Lower bounds from smaller clusters, for charges (−2, +5, −1, −1, −1) of masses (2, 1.5, 1, 1, 1)

Five point charges move in continuous three-dimensional space, with H = Σ pᵢ²/2mᵢ + Σᵢ<ⱼ qᵢqⱼ/rᵢⱼ and ħ = 1. Particles 1 to 5 have charges −2, +5, −1, −1, −1 and masses 2, 1.5, 1, 1, 1. E is the bottom of the spectrum, at zero total momentum. No exclusion principle is imposed, as if identical particles were bosons or all had different internal states. Labels such as 12 name groups of particles. Bound E by splitting H.

Bounds are rounded outwards (lower ones down, upper ones up). Gaps, and percentages of them, come from the printed numbers.

If H is split into pieces, E is at least the sum of their ground energies. An attraction −g/r with kinetic energy νk²/2, where the momentum k is conjugate to the separation, has the ground energy −g²/(2ν). An isolated pair has ν = 1/mᵢ + 1/mⱼ:
attracting pairs | g | ν | energy alone
12 | 10 | 7/6 | −300/7
23, 24, 25 | 5 | 5/3 | −7.5

Drop the repulsions (13, 14, 15, 34, 35, 45) and divide each particle's kinetic energy equally among its attractions. Rounded down, the pairs get ν₁₂ = 2/3; ν₂₃ = ν₂₄ = ν₂₅ = 7/6, so E ≥ −½[100/(2/3) + 3 × 25/(7/6)] ≥ −107.15. Better, particle 2 gives all to 12. Then ν₁₂ = 7/6; ν₂₃ = ν₂₄ = ν₂₅ = 1, and E ≥ −½[100/(7/6) + 3 × 25/1] ≥ −80.36.

At zero total momentum p₁ can be eliminated, and any combination Σcₙpₙ with cⱼ − cᵢ = 1 (and c₁ = 0) is conjugate to the separation of i and j. A semidefinite program picks
k₁₂ = p₂ + 0.539p₃ + 0.539p₄ + 0.539p₅, ν₁₂ = 1.139
k₂₃ = −0.08p₂ + 0.92p₃ + 0.065p₄ + 0.065p₅, ν₂₃ = 1.365
k₂₄ = −0.08p₂ + 0.065p₃ + 0.92p₄ + 0.065p₅, ν₂₄ = 1.365
k₂₅ = −0.08p₂ + 0.065p₃ + 0.065p₄ + 0.92p₅, ν₂₅ = 1.365
To three decimals, Σνk² is 1.165p₂² + 1.498p₃² + 1.498p₄² + 1.498p₅² + 0.999p₂·p₃ + 0.999p₂·p₄ + 0.999p₂·p₅ + p₃·p₄ + p₃·p₅ + p₄·p₅, and twice the kinetic energy is 1.167p₂² + 1.5p₃² + 1.5p₄² + 1.5p₅² + p₂·p₃ + p₂·p₄ + p₂·p₅ + p₃·p₄ + p₃·p₅ + p₄·p₅. Unrounded, the latter minus the former is positive semidefinite. So E ≥ −½[100/1.139 + 3 × 25/1.365] ≥ −71.38.

A triple can also keep part of a repulsion. Each takes a positive part of the kinetic form, which fixes its three ν (rounded here, with their shares of the isolated values; the rest of each is spent in triples that lack that pair). Its energy is at least inf (hφ)/φ for its Hamiltonian h and any φ > 0 (Barta). Here log φ is a polynomial of 255 terms in compactified distances, and Bernstein expansions verify the infimum. With optimized shares:
123 (and likewise 124, 125): potential −(10/3)/r₁₂ − 2.55/r₂₃ + 2/r₁₃, with ν₁₂ = 0.3882 (33%), ν₂₃ = 0.5645 (34%), ν₁₃ = 0.3646 (24%). Its pair 12 alone would have −14.31, and the triple is above −14.881.
234 (and likewise 235, 245): potential −1.225/r₂₃ − 1.225/r₂₄ + 1/r₃₄, with ν₂₃ = 0.4745 (28%), ν₂₄ = 0.4745 (28%), ν₃₄ = 0.4791 (24%). Its pair 23 alone would have −1.581, and the triple is above −1.871.
So E ≥ −3 × 14.881 − 3 × 1.871 ≥ −50.26.

From above, 300 correlated Gaussians give E ≤ −49.62, in ball arithmetic. Relative to that energy:
pieces | E ≥ | gap | seconds
pairs, equal shares | −107.15 | 116% | –
pairs, tuned shares | −80.36 | 62% | –
pairs, mixed momenta | −71.38 | 44% | 0.02
triples | −50.26 | 1.3% | 26
Thus −50.26 ≤ E ≤ −49.62, from the row for triples. Triples close 97% of the gap that pairs leave.

The rest is uncertified. The triples' own trial energies add up to −50.09, so up to about 27% of their gap comes from bounding them, and the rest from the splitting. With the repulsions dropped, the best triples would give about −70.8. In the Gaussian state the repulsion is 10.6 (13, 14, 15) and 3.27 (34, 35, 45), or 64% of the pairs' gap of 21.76. Each triple's mean in that state exceeds its bound. The last column is the loss, relative to |E|, of the best splitting without that triple and its copies.
triple | mean | excess, over all copies | loss without it
123 (×3) | −14.749 | 0.396 | 29%
234 (×3) | −1.795 | 0.228 | 7.8%

The relaxations' optimal ⟨1/r⟩, beside the Gaussian state's:
pairs | coupling | pairs' optimum | triples' optimum | Gaussians
12 | −10 | 8.78 | 8.5 | 8.53
13, 14, 15 | +2 | dropped | 1.8 | 1.77
23, 24, 25 | −5 | 3.66 | 1.9 | 1.86
34, 35, 45 | +1 | dropped | 1.0 | 1.09